Tsirelson's bound for a Bell operator with 4 + 4 observables

Hermitian operators Aᵢ on one system and Bⱼ on another all square to 1. Let E₀ be the least mean of H over all such operators and all states. Does the bound for numbers ±1 still hold?
  (a) H = A₁(2B₁ + B₃) + A₂(B₁ + 2B₃ − 2B₄) + A₃(B₂ + 2B₃) + A₄(B₂ + 2B₄)
  (b) H = A₁(2B₁ + 2B₃) + A₂(2B₁ − 2B₃ + 2B₄) + A₃(B₂ + 2B₃) + A₄(2B₂ + B₄)
  (c) H = A₁(B₁ + B₃) + A₂(2B₁ − 2B₃ − B₄) + A₃(B₂ + B₃) + A₄(B₂ − B₄)
  (d) H = A₁(2B₁ + B₃) + A₂(B₁ − 2B₃ − B₄) + A₃(B₂ − 2B₃) + A₄(B₂ + B₄)

Bounds are rounded outwards (lower ones down, upper ones up). Percentages come from the rounded numbers as printed.

(a) Write H = Σ AᵢCᵢ. With numbers ±1, the best A's give −Σ|Cᵢ|, and B₁ = 1 loses nothing. The signs of the B's give Σ|Cᵢ| = 10 for ++++, 12 for +++−, 8 for ++−+, 4 for ++−−, 6 for +−++, 12 for +−+−, 8 for +−−+, 8 for +−−−. So classically H ≥ −12.

For operators, with braces for anticommutators,
  C₁² = 5 + 2{B₁, B₃}
  C₂² = 9 + 2{B₁, B₃} − 2{B₁, B₄} − 4{B₃, B₄}
  C₃² = 5 + 2{B₂, B₃}
  C₄² = 5 + 2{B₂, B₄}
Weights are chosen roughly in proportion to 1/√⟨Cᵢ²⟩ at a numerical minimum of ⟨H⟩. The anticommutators cancel or fit into squares: W = 3C₁² + 2C₂² + 4C₃² + 4C₄² = 73 + 10{B₁, B₃} − 4{B₁, B₄} + 8{B₂, B₃} + 8{B₂, B₄} − 8{B₃, B₄} = 123 − [(2/3)(3B₂ − 4B₃ − 4B₄)² + (4/3)(3B₁ − 2B₃ + B₄)² + 2(B₁ − B₃)²] ≤ 123. As ⟨AᵢCᵢ⟩² ≤ ⟨Cᵢ²⟩, Cauchy–Schwarz gives ⟨H⟩² ≤ (1/3 + 1/2 + 1/4 + 1/4)·123 = 164, and E₀ ≥ −2√41 ≥ −12.8063.

In a singlet, spin components along unit vectors a and b have the mean product −a·b, so an Aᵢ along Cᵢ gives minus its length. With Pauli matrices Z and X, take B₁ = Z, B₂ = X, B₃ = Z, B₄ = −(4/5)Z + (3/5)X. Then
  C₁ = 3Z, of length 3
  C₂ = (23/5)Z − (6/5)X, of length √565/5
  C₃ = 2Z + X, of length √5
  C₄ = −(8/5)Z + (11/5)X, of length √185/5
and ⟨H⟩ ≤ −12.7103, which breaks the classical bound.

Hence −12.8063 ≤ E₀ ≤ −12.7103, a gap of 14% of the trial state's violation of the classical bound (12.7103 − 12 = 0.7103).

(b) The signs of the B's give Σ|Cᵢ| = 12 for ++++, 10 for +++−, 10 for ++−+, 4 for ++−−, 8 for +−++, 10 for +−+−, 10 for +−−+, 8 for +−−−. So classically H ≥ −12.

For operators,
  C₁² = 8 + 4{B₁, B₃}
  C₂² = 12 − 4{B₁, B₃} + 4{B₁, B₄} − 4{B₃, B₄}
  C₃² = 5 + 2{B₂, B₃}
  C₄² = 5 + 2{B₂, B₄}
Then W = 3C₁² + 2C₂² + 3C₃² + 3C₄² = 78 + 4{B₁, B₃} + 8{B₁, B₄} + 6{B₂, B₃} + 6{B₂, B₄} − 8{B₃, B₄} = 113 − [2(2B₁ − B₃ − 2B₄)² + (−3B₂ + 2B₃ + 2B₄)²] ≤ 113. So ⟨H⟩² ≤ (1/3 + 1/2 + 1/3 + 1/3)·113 = 339/2, and E₀ ≥ −√678/2 ≥ −13.0193.

Take B₁ = Z, B₂ = (12/13)Z + (5/13)X, B₃ = (5/13)Z + (12/13)X, B₄ = (12/13)Z − (5/13)X. Then
  C₁ = (36/13)Z + (24/13)X, of length 12√13/13
  C₂ = (40/13)Z − (34/13)X, of length 2√689/13
  C₃ = (22/13)Z + (29/13)X, of length 5√53/13
  C₄ = (36/13)Z + (5/13)X, of length √1321/13
and ⟨H⟩ ≤ −12.9623, which breaks the classical bound.

Hence −13.0193 ≤ E₀ ≤ −12.9623, a gap of 5.9% of the trial state's violation of the classical bound (12.9623 − 12 = 0.9623).

(c) The signs of the B's give Σ|Cᵢ| = 5 for ++++, 7 for +++−, 3 for ++−+, 7 for ++−−, 5 for +−++, 3 for +−+−, 7 for +−−+, 7 for +−−−. So classically H ≥ −7.

For operators,
  C₁² = 2 + {B₁, B₃}
  C₂² = 9 − 4{B₁, B₃} − 2{B₁, B₄} + 2{B₃, B₄}
  C₃² = 2 + {B₂, B₃}
  C₄² = 2 − {B₂, B₄}
Then W = 4C₁² + C₂² + 2C₃² + 2C₄² = 25 − 2{B₁, B₄} + 2{B₂, B₃} − 2{B₂, B₄} + 2{B₃, B₄} = 35 − [2(B₁ + B₄)² + 2(B₂ − B₃ + B₄)²] ≤ 35. So ⟨H⟩² ≤ (1/4 + 1 + 1/2 + 1/2)·35 = 315/4, and E₀ ≥ −3√35/2 ≥ −8.8742.

Take B₁ = Z, B₂ = (1/2)Z + (√3/2)X, B₃ = −(1/2)Z + (√3/2)X, B₄ = −Z. Then
  C₁ = (1/2)Z + (√3/2)X, of length 1
  C₂ = 4Z − √3 X, of length √19
  C₃ = √3 X, of length √3
  C₄ = (3/2)Z + (√3/2)X, of length √3
and ⟨H⟩ = −1 − 2√3 − √19 ≤ −8.8230, which breaks the classical bound.

Hence −8.8742 ≤ E₀ ≤ −8.8230, a gap of 2.8% of the trial state's violation of the classical bound (8.823 − 7 = 1.823).

(d) The signs of the B's give Σ|Cᵢ| = 8 for ++++, 4 for +++−, 8 for ++−+, 8 for ++−−, 8 for +−++, 8 for +−+−, 4 for +−−+, 8 for +−−−. So classically H ≥ −8.

For operators,
  C₁² = 5 + 2{B₁, B₃}
  C₂² = 6 − 2{B₁, B₃} − {B₁, B₄} + 2{B₃, B₄}
  C₃² = 5 − 2{B₂, B₃}
  C₄² = 2 + {B₂, B₄}
Then W = C₁² + C₂² + C₃² + 2C₄² = 20 − {B₁, B₄} − 2{B₂, B₃} + 2{B₂, B₄} + 2{B₃, B₄} = 28 − [(B₁ + B₄)² + 2(B₂ + B₃ − B₄)²] ≤ 28. So ⟨H⟩² ≤ (1 + 1 + 1 + 1/2)·28 = 98, and E₀ ≥ −7√2 ≥ −9.8995.

Take B₁ = Z, B₂ = −(4/5)Z − (3/5)X, B₃ = X, B₄ = −(4/5)Z + (3/5)X. Then
  C₁ = 2Z + X, of length √5
  C₂ = (9/5)Z − (13/5)X, of length √10
  C₃ = −(4/5)Z − (13/5)X, of length √185/5
  C₄ = −(8/5)Z, of length 8/5
and ⟨H⟩ ≤ −9.7186, which breaks the classical bound.

Hence −9.8995 ≤ E₀ ≤ −9.7186, a gap of 11% of the trial state's violation of the classical bound (9.7186 − 8 = 1.7186).